One electron on the bare nuclei of C₅H₈O (SMILES C=C/C=C\OC)

The 14 nuclei of C₅H₈O are fixed by this idealized Z-matrix, in bohr and degrees:
C1
C2 C1 2.55
C3 C2 2.75 C1 123
C4 C3 2.55 C2 124 C1 180
O5 C4 2.6 C3 124 C2 0
C6 O5 2.7 C4 112 C3 160
H7 C1 2.05 C2 120 C3 180
H8 C1 2.05 C2 122 C3 0
H9 C2 2.05 C1 119 H7 0
H10 C3 2.05 C2 117 C1 0
H11 C4 2.05 C3 121 C2 180
H12 C6 2.05 O5 108 C4 −175
H13 C6 2.05 O5 111 C4 65
H14 C6 2.05 O5 111 C4 −60
One nonrelativistic electron in ℝ³ has H = −½Δ − Σ Zᵢ/rᵢ in atomic units. We enclose the deepest levels of this ion, C₅H₈O⁴⁵⁺.

Bounds are rounded outwards (lower ones down, upper ones up). Percentages come from the printed numbers.

Near a nucleus Z, the other 13 attract by Φ + U₁ + U₂ + …, where the multipole Uₗ has the angular mean square (Mₗrˡ)²/(2l+1), so M₁ is the field. Its 1s level should be near e = −Z²/2 − Φ. Distances are shown rounded, but all sums use them unrounded.
C1: Φ = 6/2.55 + 6/4.66 + 6/7.004 + 8/8.09 + 6/10.7 + 2×1/2.05 + 1/3.97 + 1/5.08 + 1/8.67 + 2×1/11.7 + 1/11.0 ≈ 7.850, so e ≈ −25.850. The fields, 0.92 from C2, 0.28 from C3, 0.24 from H7, 0.24 from H8 and 9 more, combine to M₁ = 1.34; M₂ = 0.459 and M₃ = 0.214.
C2: Φ = 6/2.55 + 6/2.75 + 6/4.68 + 8/5.54 + 6/8.13 + 1/3.99 + 1/4.03 + 1/2.05 + 1/4.11 + 1/6.54 + 1/9.17 + 1/9.25 + 1/8.62 ≈ 9.714, so e ≈ −27.714. The fields, 0.92 from C1, 0.79 from C3, 0.27 from C4, 0.26 from O5 and 9 more, combine to M₁ = 0.708; M₂ = 0.563 and M₃ = 0.238.
C3: Φ = 6/4.66 + 6/2.75 + 6/2.55 + 8/4.55 + 6/6.79 + 1/6.51 + 1/5.17 + 1/4.13 + 1/2.05 + 1/4.01 + 1/8.32 + 1/7.54 + 1/7.14 ≈ 10.185, so e ≈ −28.185. The fields, 0.92 from C4, 0.79 from C2, 0.39 from O5, 0.28 from C1 and 9 more, combine to M₁ = 1.06; M₂ = 0.568 and M₃ = 0.251.
C4: Φ = 6/7.004 + 6/4.68 + 6/2.55 + 8/2.6 + 6/4.39 + 1/8.67 + 1/7.71 + 1/5.15 + 1/3.97 + 1/2.05 + 1/6.13 + 1/5.001 + 1/4.93 ≈ 10.679, so e ≈ −28.679. The fields, 1.2 from O5, 0.92 from C3, 0.31 from C6, 0.27 from C2 and 9 more, combine to M₁ = 1.13; M₂ = 0.659 and M₃ = 0.299.
O5: Φ = 6/8.09 + 6/5.54 + 6/4.55 + 6/2.6 + 6/2.7 + 1/9.33 + 1/9.30 + 1/4.97 + 1/6.37 + 3×1/3.93 + 1/3.86 ≈ 9.268, so e ≈ −41.268. The fields, 0.89 from C4, 0.82 from C6, 0.29 from C3, 0.20 from C2 and 9 more, combine to M₁ = 1.16; M₂ = 0.500 and M₃ = 0.210.
C6: Φ = 6/10.7 + 6/8.13 + 6/6.79 + 6/4.39 + 8/2.7 + 1/11.9 + 1/11.8 + 1/7.54 + 1/8.32 + 1/4.59 + 3×1/2.05 ≈ 8.617, so e ≈ −26.617. The fields, 1.1 from O5, 0.31 from C4, 0.24 from H12, 0.24 from H13 and 9 more, combine to M₁ = 1.46; M₂ = 0.372 and M₃ = 0.252.

Cutting space into disjoint balls and their exterior, with Neumann conditions, lowers every level. For a nucleus alone in a ball of radius d, the slopes of hydrogen's regular s and p solutions at Zd give floors, in units of Z²: O (d = 0.7) has its first two levels above −0.503×64 and −0.181×64; C (d = 0.9) has its first two levels above −0.504×36 and −0.183×36; H (d = 0.6) has no level under −2.557. In O5's ball the others attract by at most Σ Z/(distance − 0.7) ≈ 6/7.39 + 6/4.84 + 6/3.85 + 6/1.9 + 6/2 + 1/8.63 + 1/8.60 + 1/4.27 + 1/5.67 + 3×1/3.23 + 1/3.16, which rounds up to 11.7. The exterior's potential is harmonic, so it is lowest on some ball's surface. For each ball, here are that attraction, the floors under its first two levels, and the floor under the potential on its surface.
ball | others | first | second | surface
C1 | 10.7 | −28.9 | −17.3 | −17.4
C2 | 13.4 | −31.6 | −20.0 | −20.1
C3 | 14.1 | −32.3 | −20.7 | −20.8
C4 | 15.1 | −33.3 | −21.7 | −21.8
O5 | 11.7 | −43.9 | −23.3 | −23.2
C6 | 12.0 | −30.2 | −18.6 | −18.7
H11 (the worst H) | 12.9 | −15.5 | – | −14.6
So at most 6 levels lie under ρ = −23.3, set by O5's second level, and the ground energy is at least −43.9, against −1058 for the united atom.

With that count, Temple's lower bound lies about σ²/(−23.3 − e) under the energy of a trial function with variance σ². A plain 1s has σ² ≈ M₁²/Z² + 9M₂²/2Z⁴ + 45M₃²/Z⁶. The factor 1 + Σ Uₗ(1/(lZ²) + r/((l+1)Z)), over l ≤ L, cancels those multipoles and gains about 9M₁²/4Z⁴ + 15M₂²/2Z⁶ + 525M₃²/8Z⁸.
C1: σ² ≈ 1.34²/36 + 0.459²/288 + 0.214²/1037 ≈ 0.051, and with every remainder bounded it is at most 0.051, costing 0.051/2.55 = 0.020. Polarizing gains 0.0031 + 3.4×10⁻⁵ + 1.8×10⁻⁶, and leaves σ² ≤ 0.0013, 0.00018, 0.00011 for L = 1, 2, 3.
C2: σ² ≈ 0.708²/36 + 0.563²/288 + 0.238²/1037 ≈ 0.015, and with every remainder bounded it is at most 0.016, costing 0.016/4.41 = 0.0036. Polarizing gains 0.00087 + 5.1×10⁻⁵ + 2.2×10⁻⁶, and leaves σ² ≤ 0.0013, 8.6×10⁻⁵, 1.8×10⁻⁵ for L = 1, 2, 3.
C3: σ² ≈ 1.06²/36 + 0.568²/288 + 0.251²/1037 ≈ 0.032, and with every remainder bounded it is at most 0.033, costing 0.033/4.89 = 0.0067. Polarizing gains 0.0020 + 5.2×10⁻⁵ + 2.5×10⁻⁶, and leaves σ² ≤ 0.0014, 0.00013, 4.6×10⁻⁵ for L = 1, 2, 3.
C4: σ² ≈ 1.13²/36 + 0.659²/288 + 0.299²/1037 ≈ 0.037, and with every remainder bounded it is at most 0.038, costing 0.038/5.38 = 0.0071. Polarizing gains 0.0022 + 7.0×10⁻⁵ + 3.5×10⁻⁶, and leaves σ² ≤ 0.0018, 0.00019, 6.3×10⁻⁵ for L = 1, 2, 3.
O5: σ² ≈ 1.16²/64 + 0.500²/910 + 0.210²/5825 ≈ 0.021, and with every remainder bounded it is at most 0.022, costing 0.022/18.0 = 0.0012. Polarizing gains 0.00074 + 7.2×10⁻⁶ + 1.7×10⁻⁷, and leaves σ² ≤ 0.00030, 1.4×10⁻⁵, 4.8×10⁻⁶ for L = 1, 2, 3.
C6: σ² ≈ 1.46²/36 + 0.372²/288 + 0.252²/1037 ≈ 0.060, and with every remainder bounded it is at most 0.061, costing 0.061/3.32 = 0.018. Polarizing gains 0.0037 + 2.2×10⁻⁵ + 2.5×10⁻⁶, and leaves σ² ≤ 0.0011, 0.00025, 0.00016 for L = 1, 2, 3.

Lehmann's method treats the 6 functions together: if (H−λ)(H−ρ) is negative on the span of m of them, m levels lie between λ and ρ. Terms between sites are bounded by Cauchy–Schwarz. This and Ritz's upper bounds take 0.9 s of interval arithmetic. The table has each level's enclosure without polarization, its widths before rounding as L grows, and the best enclosure.
level | near | L=0 | widths at L=1, 2, 3 | best | width/Φ
1 | O5 | [−41.2693, −41.2680] | 2×10⁻⁵, 7×10⁻⁷, 2×10⁻⁷ | [−41.2688402, −41.2688399] | 3×10⁻⁶%
2 | C4 | [−28.6859, −28.6789] | 0.0003, 4×10⁻⁵, 1×10⁻⁵ | [−28.68122, −28.68119] | 0.0003%
3 | C3 | [−28.1920, −28.1852] | 0.0003, 3×10⁻⁵, 1×10⁻⁵ | [−28.18729, −28.18727] | 0.0002%
4 | C2 | [−27.7178, −27.7142] | 0.0003, 2×10⁻⁵, 5×10⁻⁶ | [−27.715197, −27.715191] | 6×10⁻⁵%
5 | C6 | [−26.636, −26.617] | 0.0003, 7×10⁻⁵, 4×10⁻⁵ | [−26.62099, −26.62094] | 0.0006%
6 | C1 | [−25.871, −25.850] | 0.0005, 7×10⁻⁵, 4×10⁻⁵ | [−25.85336, −25.85331] | 0.0006%

The C levels spread over at least 2.82, from C4 up to C1. To more digits C6's e is in [−26.6171766, −26.6171765], so level 5 lies between 0.00376 and 0.00382 below it. The balls' −43.9 was 6.4% too low.